Densest packings on the ABC-stacked triangular lattice that avoid given separations

The infinite ABC-stacked triangular lattice consists of the integer points (x, y, z) with x − y ≡ z mod 3, with metric R² = x² + xy + y² + 4z². Each site has an occupation n = 0 or 1. Pairs fall into symmetry classes, and no two particles may form a pair of an excluded class.

class | R² | example | pairs per site
1 | 3 | (0,0,0) to (1,1,0) | 3
2 | 5 | (0,0,0) to (1,0,1) | 3
3 | 8 | (0,0,0) to (0,2,1) | 3
4 | 9 | (0,0,0) to (3,0,0) | 3
5 | 11 | (0,0,0) to (2,1,1) | 6
6 | 12 | (0,0,0) to (2,2,0) | 3
7 | 17 | (0,0,0) to (1,3,1), Δz = ±1 | 6
7′ | 17 | (0,0,0) to (0,1,2), Δz = ±2 | 3

Bound the greatest density θ of this hard-core gas, over all configurations, when the excluded classes are {1, 2, 3, 4, 5}, {1, 2, 3, 4, 5, 6}, {1, 2, 3, 4, 5, 6, 7} or {1, 2, 3, 4, 5, 6, 7, 7′}.

An inequality that holds in every state of a small cluster can be averaged over all the cluster's symmetry images. That makes it a linear constraint on θ = ⟨n⟩ in any configuration, periodic or not. Below, a, b, c, … are the values on a cluster's sites, in order, and brackets give the classes of their pairs.

Excluding {1, 2, 3, 4, 5}.
On the pair a (0,0,0), b (1,1,0) [excluded], ⟨(1−a)(1−b)⟩ = 1 − 2θ ≥ 0. Hence θ ≤ 1/2.
On the equilateral triangle a (2,−1,0), b (0,0,0), c (1,1,0) [all pairs excluded], only one particle fits, so 1 − 3θ ≥ 0. Hence θ ≤ 1/3.
On a (0,0,0), b (1,1,0), c (−1,2,0), d (0,3,0), e (1,0,1), f (−1,1,1), g (2,1,1), k (0,2,1) [all pairs excluded], only one particle fits, so 1 − 8θ ≥ 0. Hence θ ≤ 1/8.
With particles only at (0,0,0), with periods (4,−2,0), (2,2,0), (2,0,2) (8-site cell, space group R-3m), θ = 1/8 is attained.

Excluding {1, 2, 3, 4, 5, 6}.
On a (1,−1,−1), b (−1,0,−1), c (2,0,−1), d (0,1,−1), e (1,2,−1), f (1,−2,0), g (−1,−1,0), k (2,−1,0), l (0,0,0), m (3,0,0), o (−2,1,0), p (1,1,0), r (−1,2,0), s (2,2,0), t (0,3,0), u (0,−1,1), v (1,0,1), w (−1,1,1), β (2,1,1), γ (0,2,1), add these lines, whose means follow the arrows:
  −2(a + b + c + e + f + g + m + o + s + t + u + w + β + γ) − 4(k + l + p + r) → −44θ
  2(au + bu + bw + cβ + eβ + eγ) − 2(av + cv + dw + dγ) − 4dv → 0, in a further class 7′, with R² = 17
  2(aw + cγ) − (bv + du + dβ + ev) → 0, in a further class 8, with R² = 20
Over 89 allowed states the least sum is −4, so 1 − 11θ ≥ 0. Hence θ ≤ 1/11.
With particles only where x − 2y + z ≡ 0 mod 11 (11-site cell, space group P-1), θ = 1/11 is attained.

Excluding {1, 2, 3, 4, 5, 6, 7}.
On a (1,−2,0), b (−1,−1,0), c (2,−1,0), d (0,0,0), e (3,0,0), f (−2,1,0), g (1,1,0), k (−1,2,0), l (2,2,0), m (−3,3,0), o (0,3,0), p (2,−2,1), r (0,−1,1), s (3,−1,1), t (−2,0,1), u (1,0,1), v (−1,1,1), w (2,1,1), β (−3,2,1), γ (0,2,1), ζ (−2,3,1), η (1,3,1), add:
  −(m + η) − 2(a + b + e + f + o + p + s + t + w + ζ) − 4(c + d + g + k + r + u + v + γ) → −54θ
  2(cζ + or) − 2(aβ + lp) → 0, in a further class 8′, with R² = 20
  cm + lm + rη + βη − 2(fl + wβ) → 0, in a further class 9, with R² = 21
Over 78 allowed states the least sum is −4, so 2 − 27θ ≥ 0. Hence θ ≤ 2/27.
With particles only where 4x − 2y + 7z ≡ 0 mod 14 (14-site cell, space group R-3), θ = 1/14, which is 1/378 short.

Excluding {1, 2, 3, 4, 5, 6, 7, 7′}.
On a (2,−1,0), b (0,0,0), c (3,0,0), d (−2,1,0), e (1,1,0), f (−1,2,0), g (2,2,0), k (0,3,0), l (2,−2,1), m (0,−1,1), o (3,−1,1), p (1,0,1), r (4,0,1), s (−1,1,1), t (2,1,1), u (0,2,1), v (3,2,1), w (−2,3,1), β (1,3,1), γ (−1,4,1), ζ (1,−1,2), η (2,0,2), κ (0,1,2), ξ (3,1,2), π (1,2,2), ρ (−1,3,2), add:
  3d − (l + r + v + γ + ζ + η + ξ + π + ρ) − 4(m + w + κ) − 5(c + g) − 8(a + b + e + f + k) − 9(o + p + s + t + u + β) → −122θ
  3(aκ + kκ) − 3(cπ + gη) → 0, in class 8
  3(aw + km) + oρ + sξ + βζ − 3(cγ + dt + gl) → 0, in class 8′
  4(mβ + ow) + lβ + oγ + rs + sv − 3(cd + dg + lw + mγ) → 0, in class 9
  aξ + bρ + cζ + fζ + gρ + kξ − 3(dζ + dρ) → 0, in a further class 10, with R² = 23
Over 123 allowed states the least sum is −9, so 9 − 122θ ≥ 0. Hence θ ≤ 9/122.
With the same packing, θ = 1/14, which is 1/427 short.

excluded classes | sites in the largest cluster that the bound uses | upper bound | packing's density | gap relative to that density
{1, 2, 3, 4, 5} | 8 | 1/8 | 1/8 | 0
{1, 2, 3, 4, 5, 6} | 20 | 1/11 | 1/11 | 0
{1, 2, 3, 4, 5, 6, 7} | 22 | 2/27 | 1/14 | 3.7%
{1, 2, 3, 4, 5, 6, 7, 7′} | 26 | 9/122 | 1/14 | 3.3%